A one-dimensional cluster A₂B₂C with contact forces

The real line holds two bosons A of mass 1, two bosons B of mass 1 and one particle C of mass 1. H = Σpᵢ²/2mᵢ + Σgᵢⱼδ(xᵢ − xⱼ) over ten pairs (ħ = 1), where g(AA) = 2, g(AB) = −4, g(AC) = −4, g(BB) = −1 and g(BC) = 1. Is A₂B₂C stable, and where is the bottom E of its spectrum?

Decimal bounds, including those on the margin of stability, are rounded outwards (lower ones down, upper ones up). Percentages come from the printed bounds.

A pair of reduced mass μ has the cusp exp(−κ|x|), with κ = −μg: κ(AA) = −2 × 1/2 = −1, κ(AB) = 4 × 1/2 = 2, κ(AC) = 4 × 1/2 = 2, κ(BB) = 1 × 1/2 = 1/2 and κ(BC) = −1 × 1/2 = −1/2. So AB is bound at −½ × 2 × 4 = −4, AC is bound at −½ × 2 × 4 = −4 and B₂ is bound at −½ × 1/2 × 1 = −1/4.

Hall–Post: the internal kinetic energy is the sum of the pairs' relative ones with weights (mᵢ + mⱼ)/5, and each weight divides that pair's energy. Dropping the AA and BC repulsion leaves E ≥ −4 × 4/(2/5) − 2 × 4/(2/5) − (1/4)/(2/5) = −485/8 = −60.6250.

Barta: E is at least the least Hψ/ψ of any positive ψ. The product ψ of the ten cusps cancels every δ, and decays in each gap at the rate a = Σκ of the pairs spanning it. With vᵢ = −∂ᵢ ln ψ/mᵢ, the 16 orderings up to reflection have
ordering | a | v | Hψ/ψ = −Σ½mv² | probability, rounded to sum to 1
AABBC | 5, 12, 8, 3 | −5, −7, 4, 5, 3 | −62 | 0.0238
AABCB | 5, 12, 8, 4 | −5, −7, 4, 4, 4 | −61 | 0.0179
AACBB | 5, 12, 7, 4 | −5, −7, 5, 3, 4 | −62 | 0.0204
ABABC | 5, 5, 8, 3 | −5, 0, −3, 5, 3 | −34 | 0.0571
ABACB | 5, 5, 8, 4 | −5, 0, −3, 4, 4 | −33 | 0.0428
ABBAC | 5, 5, 4, 3 | −5, 0, 1, 1, 3 | −18 | 0.1142
ABBCA | 5, 5, 4, 5 | −5, 0, 1, −1, 5 | −26 | 0.0685
ABCAB | 5, 5, 5, 4 | −5, 0, 0, 1, 4 | −21 | 0.0685
ABCBA | 5, 5, 5, 5 | −5, 0, 0, 0, 5 | −25 | 0.0274
ACABB | 5, 4, 7, 4 | −5, 1, −3, 3, 4 | −30 | 0.0612
ACBAB | 5, 4, 5, 4 | −5, 1, −1, 1, 4 | −22 | 0.0857
BAABC | 4, 5, 8, 3 | −4, −1, −3, 5, 3 | −30 | 0.0714
BAACB | 4, 5, 8, 4 | −4, −1, −3, 4, 4 | −29 | 0.0535
BABAC | 4, 5, 4, 3 | −4, −1, 1, 1, 3 | −14 | 0.1428
BACAB | 4, 5, 5, 4 | −4, −1, 0, 1, 4 | −17 | 0.0428
BBAAC | 4, 7, 4, 3 | −4, −3, 3, 1, 3 | −22 | 0.1020
The least value, in AABBC and AACBB, proves E ≥ −62. The probabilities go as 1/Πa, halved for ABCBA and BACAB with no separate mirror image, and averaging with their unrounded values gives E ≤ −25.5300.

The v need not be a gradient. Squaring ∂ᵢ + mᵢvᵢ proves E ≥ −max Σ½mv² whenever the separation speeds of two neighbours, before and after their exchange, add up to at least −2g: −4 for AA, 8 for AB, 8 for AC, 2 for BB and −2 for BC. The optimum rounds to this, with v reversed and negated in mirror images.
ordering | v | Σ½mv²
AABBC | −2.95, −4.95, 2.54, 3.54, 1.8 | 27.7141
AABCB | −3, −5, 2.93, 2.67, 2.41 | 27.76095
AACBB | −2.94, −4.94, 3.46, 1.72, 2.72 | 27.6878
ABABC | −4.89, −1.49, −0.98, 4.54, 2.8 | 27.7721
ABACB | −4.96, −1.28, −1.21, 3.86, 3.6 | 27.78185
ABBAC | −5.48, −1.11, −0.11, 2.37, 4.31 | 27.7338
ABBCA | −5.2, −0.03, 0.97, −0.89, 5.17 | 27.7514
ABCAB | −5.3, −0.59, −0.85, 2.08, 4.68 | 27.6947
ABCBA | −5.26, 0.14, 0, −0.14, 5.26 | 27.6872
ACABB | −5.06, −0.92, −1.32, 3.16, 4.16 | 27.7418
ACBAB | −5.18, 0.13, −1.61, 1.91, 4.74 | 27.77855
BAABC | −4.81, −0.21, −2.21, 4.4, 2.83 | 27.7166
BAACB | −4.69, −0.37, −2.37, 3.93, 3.5 | 27.7224
BABAC | −5.29, −1.66, 0.5, 1.89, 4.58 | 27.7691
BACAB | −4.99, −1.7, 0, 1.7, 4.99 | 27.7901
BBAAC | −4.28, −3.28, 2.56, 0.56, 4.42 | 27.7402
In BABAC, for instance, BA has 3.63 + 4.37 = 8 with ABBAC, AB has 2.16 + 5.84 = 8 with BBAAC, BA has 1.39 + 6.61 = 8 with BAABC and AC has 2.69 + 5.31 = 8 with BABCA. Hence E ≥ −27.7901.

For an upper bound, let the rate in a gap depend freely on the two groups that it separates: a = 5 for A–AB₂C, 4.3 for B–A₂BC, 3.6 for C–A₂B₂, 10.4 for A₂–B₂C, 5.8 for AB–ABC, 5.1 for AC–AB₂, 7.2 for B₂–A₂C and 7.8 for BC–A₂B.
ordering | probability | v | Σ½mv² | contacts Σga
AABBC | 0.0350 | −5, −5.4, 2.6, 4.2, 3.6 | 45.76 | 10 − 41.6 − 7.8 + 3.6 = −35.8
AABCB | 0.0293 | −5, −5.4, 2.6, 3.5, 4.3 | 45.83 | 10 − 41.6 + 7.8 + 4.3 = −19.5
AACBB | 0.0318 | −5, −5.4, 3.2, 2.9, 4.3 | 45.65 | 10 − 41.6 + 7.2 − 4.3 = −28.7
ABABC | 0.0628 | −5, −0.8, −2, 4.2, 3.6 | 30.12 | −20 − 23.2 − 31.2 + 3.6 = −70.8
ABACB | 0.0526 | −5, −0.8, −2, 3.5, 4.3 | 30.19 | −20 − 23.2 − 31.2 + 4.3 = −70.1
ABBAC | 0.0961 | −5, −0.8, 0.7, 1.5, 3.6 | 20.67 | −20 − 5.8 − 20.4 − 14.4 = −60.6
ABBCA | 0.0692 | −5, −0.8, 0.7, 0.1, 5 | 25.57 | −20 − 5.8 + 5.1 − 20 = −40.7
ABCAB | 0.0707 | −5, −0.8, 0, 1.5, 4.3 | 23.19 | −20 + 5.8 − 23.2 − 17.2 = −54.6
ABCBA | 0.0304 | −5, −0.8, 0, 0.8, 5 | 25.64 | −20 + 5.8 + 5.8 − 20 = −28.4
ACABB | 0.0648 | −5, −0.1, −2.1, 2.9, 4.3 | 28.16 | −20 − 20.4 − 28.8 − 4.3 = −73.5
ACBAB | 0.0804 | −5, −0.1, −0.7, 1.5, 4.3 | 23.12 | −20 + 5.1 − 23.2 − 17.2 = −55.3
BAABC | 0.0730 | −4.3, −1.5, −2, 4.2, 3.6 | 27.67 | −17.2 + 11.6 − 31.2 + 3.6 = −33.2
BAACB | 0.0611 | −4.3, −1.5, −2, 3.5, 4.3 | 27.74 | −17.2 + 11.6 − 31.2 + 4.3 = −32.5
BABAC | 0.1117 | −4.3, −1.5, 0.7, 1.5, 3.6 | 18.22 | −17.2 − 23.2 − 20.4 − 14.4 = −75.2
BACAB | 0.0411 | −4.3, −1.5, 0, 1.5, 4.3 | 20.74 | −17.2 − 23.2 − 23.2 − 17.2 = −80.8
BBAAC | 0.0900 | −4.3, −2.9, 2.1, 1.5, 3.6 | 23.26 | −4.3 − 28.8 + 10.2 − 14.4 = −37.3
The unrounded entries give E ≤ −26.4978, and sums of 3, 8 and 24 such functions, with identical particles told apart and then symmetrized, give −26.6049, −26.8086 and −26.9478 (4.1 s).

Against E ≤ −26.9478, relative gaps are 125% for Hall–Post, 130% for Barta and 2.9% for the unrounded v, whose bound is −27.7417 (50 ms). Dropping the AA repulsion lowers that to −31.403. Dropping the BC repulsion lowers that to −30.985. Uncertified, the optimum's multipliers (and the trial state) give probability 0.084 (0.102) to BABAC, 0.081 (0.094) to ABBAC and 0.077 (0.081) to BBAAC, the trial state's three likeliest orderings, while ⟨δ⟩ is 1.53 (1.65) for AA, 2.53 (2.49) for AB, 2.36 (2.32) for AC, 1.96 (2.02) for BB and 1.42 (1.56) for BC.

The same bound on the fragments gives thresholds of at least −18.9206 for C + A₂B₂, at least −15.7278 for B + A₂BC, at least −13.8386 for AC + AB₂, at least −12.8665 for A + AB₂C, at least −11.6951 for AB + ABC, at least −7.4574 for B₂ + A₂C, at least −7.2074 for BC + A₂B and at least −0.2500 for A₂ + B₂C. So A₂B₂C is stable, by at least 8.0272, or about 30% of |E|.